Solvable potentials from below for a well with exponential walls

(a) A particle on the line has H = −d²/dx² + V with V = 4e^(−2x) + 4e^(−x) + 9e^x (ħ²/2m = 1). E₀ < E₁ < … are its levels. Bound the first levels from below, each by its own solvable potential, and enclose the spacing E₁ − E₀.
(b) As in (a), with V = 9e^(−2x) + 4e^(−x) + 9e^x.

Bounds are rounded outwards (lower ones down, upper ones up). Percentages and bounds on E₁ − E₀ come from the rounded numbers as printed.

(a) Put y = e^(−x) > 0, so that y′ = −y and V = 4y² + 4y + 9/y.

By the min–max principle, V ≥ V₀ + C everywhere puts each level at least C above the matching level of V₀. The best V₀ can differ for each n.

Level n = 0. The Morse potential V₀ = 4y² − 10y has levels eₙ = −(2 − n)² for n < 2, and a continuum from 0. Since
  y(V − V₀ − 112/5) = 14y² − 112y/5 + 9 = 14(y − 4/5)² + 1/25 ≥ 0
min–max gives E₀ ≥ −4 + 112/5 = 92/5.

Level n = 1. The Morse potential V₀ = 4y² − 14y has levels eₙ = −(3 − n)² for n < 3, and a continuum from 0. Since
  y(V − V₀ − 76/3) = 18y² − 76y/3 + 9 = 18(y − 19/27)² + 7/81 ≥ 0
min–max gives E₁ ≥ −4 + 76/3 = 64/3.

Level n = 2. With the same comparison to V₀ = 4y² − 14y, min–max gives E₂ ≥ −1 + 76/3 = 73/3.

Upper bounds. The eigenvalues of H on any two-dimensional subspace, its Ritz values, lie above E₀ and E₁ in turn. Take φ = y⁴ e^(−5y) and the orthogonal χ = (y − 4/5)φ. Matrix elements are taken as (g, Hh) = ∫(g′h′ + Vgh). Averaging over the normalized φ², ⟨yⁿ⁺¹⟩/⟨yⁿ⟩ = (n + 8)/10, so ⟨1/y⟩ = 10/7, ⟨y⟩ = 4/5, ⟨y²⟩ = 18/25, ⟨y³⟩ = 18/25 and ⟨y⁴⟩ = 99/125. Then
  (φ, Hφ) = ⟨29y² − 36y + 16 + 9/y⟩ = 522/25 − 144/5 + 16 + 90/7 = 3664/175
  (φ, Hχ) = ⟨29y³ − 321y²/5 + 244y/5 − 19/5 − 36/(5y)⟩ = 522/25 − 5778/125 + 976/25 − 19/5 − 72/7 = −341/875
  (χ, Hχ) = ⟨29y⁴ − 462y³/5 + 2729y²/25 − 1151y/25 − 104/25 + 144/(25y)⟩ = 2871/125 − 8316/125 + 49122/625 − 4604/125 − 104/25 + 288/35 = 9939/4375
  ‖χ‖² = ⟨y² − 8y/5 + 16/25⟩ = 18/25 − 32/25 + 16/25 = 2/25
The Ritz values solve (E − 3664/175)(E − 9939/350) = 116281/61250, so E₀ ≤ 17267/700 − √((373/100)² + 116281/61250) < 20.7 and E₁ ≤ 17267/700 + √((373/100)² + 116281/61250) < 28.7.

So 18.4 ≤ E₀ ≤ 20.7 and 21.3 ≤ E₁ ≤ 28.7, which gives 0.6 ≤ E₁ − E₀ ≤ 10.3. Numerically (not certified) the levels are 20.59, 28.25 and 36.27, so the lower bounds 18.4, 21.3 and 24.3 miss by 29%, 91% and 156% of the first spacing.

(b) Put y = e^(−x) > 0, so that y′ = −y and V = 9y² + 4y + 9/y.

Level n = 0. The Morse potential V₀ = 9y² − 15y has levels eₙ = −(2 − n)² for n < 2, and a continuum from 0. Since
  y(V − V₀ − 209/8) = 19y² − 209y/8 + 9 = 19(y − 11/16)² + 5/256 ≥ 0
min–max gives E₀ ≥ −4 + 209/8 = 177/8.

Level n = 1. The Morse potential V₀ = 9y² − 21y has levels eₙ = −(3 − n)² for n < 3, and a continuum from 0. Since
  y(V − V₀ − 30) = 25y² − 30y + 9 = 25(y − 3/5)² ≥ 0
min–max gives E₁ ≥ −4 + 30 = 26.

Level n = 2. The Morse potential V₀ = 9y² − 27y has levels eₙ = −(4 − n)² for n < 4, and a continuum from 0. Since
  y(V − V₀ − 100/3) = 31y² − 100y/3 + 9 = 31(y − 50/93)² + 11/279 ≥ 0
min–max gives E₂ ≥ −4 + 100/3 = 88/3.

Upper bounds. Take φ = y⁴ e^(−6y) and the orthogonal χ = (y − 2/3)φ. Averaging over the normalized φ², ⟨yⁿ⁺¹⟩/⟨yⁿ⟩ = (n + 8)/12, so ⟨1/y⟩ = 12/7, ⟨y⟩ = 2/3, ⟨y²⟩ = 1/2, ⟨y³⟩ = 5/12 and ⟨y⁴⟩ = 55/144. Then
  (φ, Hφ) = ⟨45y² − 44y + 16 + 9/y⟩ = 45/2 − 88/3 + 16 + 108/7 = 1033/42
  (φ, Hχ) = ⟨45y³ − 80y² + 148y/3 − 5/3 − 6/y⟩ = 75/4 − 40 + 296/9 − 5/3 − 72/7 = −79/252
  (χ, Hχ) = ⟨45y⁴ − 116y³ + 335y²/3 − 335y/9 − 44/9 + 4/y⟩ = 275/16 − 145/3 + 335/6 − 670/27 − 44/9 + 48/7 = 5567/3024
  ‖χ‖² = ⟨y² − 4y/3 + 4/9⟩ = 1/2 − 8/9 + 4/9 = 1/18
The Ritz values solve (E − 1033/42)(E − 5567/168) = 6241/3528, so E₀ ≤ 3233/112 − √((205/48)² + 6241/3528) < 24.4 and E₁ ≤ 3233/112 + √((205/48)² + 6241/3528) < 33.4.

So 22.1 ≤ E₀ ≤ 24.4 and 26.0 ≤ E₁ ≤ 33.4, which gives 1.6 ≤ E₁ − E₀ ≤ 11.3. Numerically (not certified) the levels are 24.29, 32.94 and 41.96, so the lower bounds 22.1, 26.0 and 29.3 miss by 25%, 80% and 146% of the first spacing.